Bounds from concavity in the Hubbard model on the triangular necklace at n = 1/2

Spin-½ electrons move on an infinite one-dimensional lattice with sites A, B and C in each cell. Each cell's bonds, with the far end's cell offset in brackets, are of three types:
  α (in triangles): A–B, A–C, with t = 1
  β (in triangles): B–C, with t = 1
  γ (backbone): A–A(1), with t = 0.5
Coordination numbers are 4 for A, and 2 for B and C.

  H = −Σ_bonds t T_ij + Σ_sites U d_i,

with T_ij = Σ_σ (c†_iσ c_jσ + h.c.), n_i = n_i↑ + n_i↓ and d_i = n_i↑ n_i↓. Here U = 8. There are n = 1/2 electrons per site, or 3/2 per cell, and e is the ground-state energy per site. What do energy bounds at other values of U prove about w = ⟨∂H/∂U⟩ per site, in any ground state at U = 8?

Bounds on e and w are rounded outwards (lower ones down, upper ones up). Gaps come from the printed numbers.

Here w = (1/3)⟨d_i on A⟩ + (2/3)⟨d_i on B and C⟩, averaged over equivalent terms. The ground state at U = 8 is a trial state at any other U, so e(U) ≤ e(8) + (U − 8)w. A lower bound at a larger U therefore limits w from below, and one at a smaller U from above.

Lower bounds come from Anderson's argument. In a symmetry-averaged state equivalent terms have equal means, so one cell of H − μ Σ n_i has the same mean as any cluster operator h with the same total coefficient for each type of term. That mean is at least the lowest level of h over all particle numbers. The equivalent sites are B ~ C. The coefficients are optimized on the sites A0 B0 C0 A1, and then on A0 A1 B1 C1 A2 B2 C2 A3, there with T_ij and S_i·S_j allowed on further pairs (S_i the spin at i), in 4 s a point. Sites are named by position, so B1 is site B of cell 1. Upper bounds are from matrix-product states of bond dimension up to 56. The gap between the two is given relative to the energy that the upper bound gains over uncorrelated sites, filled at random so as to minimize just the on-site terms. These have energy 0.

At U = 8, with sites numbered from 1 as listed, the coefficients on four sites, at μ = −0.39, round to
  h = −2(T_12 + T_13)/2 − T_23 − 0.5 T_14 + 7.61 d_1 + 0.39 d_4 + 16(d_2 + d_3)/2 + 0.57 n_1 − 0.18 n_4 + 0.78(n_2 + n_3)/2.
With 0, 1, 2, … electrons the lowest levels are about 0.00, −1.61, −2.224, −2.222, −1.94, 0.61, 7.68, 16.95, 26.34. The proved minimum gives e ≥ [−2.2243 − 0.39 × 1.5]/3 ≥ −0.9365.

At U = 16, the coefficients on four sites, at μ = −0.1, round to
  h = −2(T_12 + T_13)/2 − T_23 − 0.5 T_14 + 14.85 d_1 + 1.15 d_4 + 32(d_2 + d_3)/2 + 0.3 n_1 − 0.2 n_4 + 0.2(n_2 + n_3)/2.
The levels are about 0.00, −1.88, −2.478, −2.42, −1.53, 0.85, 14.95, 31.50, 48.60. The proved minimum gives e ≥ [−2.4780 − 0.1 × 1.5]/3 = −0.8760.

The table's other lower bounds, including all those on 8 sites, come from separate certificates that are not shown. Unless stated otherwise, what follows uses the better lower bound in each row.
U | lower bound, 4 sites | lower bound, 8 sites | upper bound | gap
0 | −1.1722 | −1.0697 | – | –
2 | −1.0717 | −0.9753 | – | –
4 | −1.0081 | −0.9164 | −0.9069 | 1.0%
6 | −0.9659 | −0.8775 | – | –
8 | −0.9365 | −0.8506 | −0.8399 | 1.3%
12 | −0.8989 | −0.8164 | – | –
16 | −0.8760 | −0.7959 | −0.7848 | 1.4%
24 | −0.8497 | −0.7727 | – | –
32 | −0.8350 | −0.7601 | – | –

The chords from U = 8 are:
  to 0: w ≤ (−0.8399 + 1.0697)/8 ≤ 0.029
  to 2: w ≤ (−0.8399 + 0.9753)/6 ≤ 0.023
  to 4: w ≤ (−0.8399 + 0.9164)/4 ≤ 0.020
  to 6: w ≤ (−0.8399 + 0.8775)/2 ≤ 0.019
  to 12: w ≥ (−0.8164 + 0.8399)/4 ≥ 0.005
  to 16: w ≥ (−0.7959 + 0.8399)/8 ≥ 0.005
  to 24: w ≥ (−0.7727 + 0.8399)/16 ≥ 0.004
  to 32: w ≥ (−0.7601 + 0.8399)/24 ≥ 0.003
So 0.005 ≤ w ≤ 0.019, from U = 12 and 6. The trial state has 0.011 (uncertified). With four sites the range is 0.000 to 0.039.

At U = 4 the best chords go to 6 and 2: w ≥ (−0.8775 + 0.9069)/2 ≥ 0.014 and w ≤ (−0.9069 + 0.9753)/2 ≤ 0.035, against 0.024 in the trial state.
At U = 16 the best chords go to 32 and 12: w ≥ (−0.7601 + 0.7848)/16 ≥ 0.001 and w ≤ (−0.7848 + 0.8164)/4 ≤ 0.008, against 0.004 in the trial state.
Thus w falls by at least 0.006 from U = 4 to 16. Concavity also fills in the table: e(10) is at least the average of −0.8506 and −0.8164, so at least −0.8335, and at most −0.8399 + 2 × (0.019) ≤ −0.8019.